An exciton in a polarizable monolayer in a magnetic field

The Rytova–Keldysh attraction with screening length r₀ = 1 is v = ∫₀^∞ e^(−t) dt/√(r² + t²). In excitonic units the relative motion in the continuum plane has H = −½∇² + V, with V = −v + 0.0002r² for equal masses and zero pseudomomentum in a field B = 0.04. Enclose E, the second level with angular momentum m = 0.

Bounds are rounded outwards (lower ones down, upper ones up), and coefficients so as to lower each tangent and raise the parabola. Gaps and percentages come from the printed numbers.

Near 0, v ≈ ln(1.123/r) + r, and far out v ≈ 1/r − 1/r³. Since V ≥ −1/r, the Coulomb level with one node, n = 3/2, gives E ≥ −1²/(2·1.5²) = −2/9. V is convex in 1/r, so it lies above its tangent at r = 2.7, −0.0366 − 0.8169/r. Hence E ≥ −0.0366 − 0.8169²/(2·1.5²) ≥ −0.1849. V is concave in r², so it lies below the parabola −0.1878 + 0.001211r² that touches at r = 7.8. Its frequency is ω = √0.002422, so E ≤ −0.1878 + 3ω ≤ −0.0401.

Some values, each from the unrounded v:
r | r·v | V | tangent | parabola
0.2 | 0.379 | −1.90 | −4.12 | −0.188
0.5 | 0.592 | −1.18 | −1.67 | −0.187
1 | 0.755 | −0.754 | −0.854 | −0.187
3 | 0.930 | −0.308 | −0.309 | −0.177
4 | 0.955 | −0.235 | −0.241 | −0.168
5 | 0.968 | −0.189 | −0.200 | −0.158
8 | 0.986 | −0.110 | −0.139 | −0.110
10 | 0.991 | −0.0791 | −0.118 | −0.0667
30 | 0.999 | 0.147 | −0.0638 | 0.902

Temple's E ≥ ⟨H⟩ − variance/(ρ − ⟨H⟩) needs a floor ρ under all but two levels of m = 0. The tangent at r = 6, with n = 5/2, gives 0.0149 − 1.024²/(2·2.5²) ≥ −0.069. That is used as ρ.

Lehmann's and Ritz's bounds from (1 + αr)exp(−αr), with a geometric sequence of α chosen afresh in each row. The moments (uncertified) are Ritz's, and the variance is that of the mixture with the highest Temple bound. Gaps are relative to the last ⟨v⟩.
functions | first α | ratio | ⟨r⟩ | ⟨v⟩ | variance | lower | upper | gap/⟨v⟩ | seconds, given the α
2 | 0.33 | 3 | 6.32 | 0.210 | 0.0015 | −0.150 | −0.121 | 0.12 | 0.1
3 | 0.33 | 3 | 6.29 | 0.214 | 7.0e-4 | −0.136 | −0.121 | 0.062 | 0.03
4 | 0.4 | 2 | 5.80 | 0.230 | 3.7e-4 | −0.1309 | −0.1247 | 0.026 | 0.04
6 | 0.2 | 2 | 5.52 | 0.237 | 1.2e-4 | −0.1278 | −0.1258 | 0.0083 | 0.06
9 | 0.5 | 1.5 | 5.39 | 0.242 | 1.6e-5 | −0.12646 | −0.12618 | 0.0012 | 0.07
13 | 0.2 | 1.5 | 5.36 | 0.242 | 3.6e-6 | −0.126284 | −0.126223 | 2.5e-4 | 0.1
18 | 0.09 | 1.5 | 5.36 | 0.242 | 5.0e-7 | −0.1262346 | −0.1262262 | 3.5e-5 | 0.1

So −0.1262346 ≤ E ≤ −0.1262262. Half of the variance comes from r < 0.16 with two functions, and from r < 9.0 with 18. Relative to ⟨v⟩, the earlier lower bounds fall short of the best upper one by 40% (Coulomb) and 24% (tangent).

Some low levels:
m, level | tangent | parabola | lower | upper
0, 1 | −0.716 | −0.333 | −0.54910 | −0.54909
1, 1 | −0.1849 | −0.1112 | −0.16959 | −0.16957
0, 2 | −0.1849 | −0.0401 | −0.12624 | −0.12622
2, 1 | −0.069 | −0.0401 | −0.06257 | −0.06256
1, 2 | −0.069 | 0.0002 | −0.04934 | −0.04932
0, 3 | −0.069 | 0.0313 | −0.02984 | −0.02972
So 2p lies at least 0.0433 below 2s.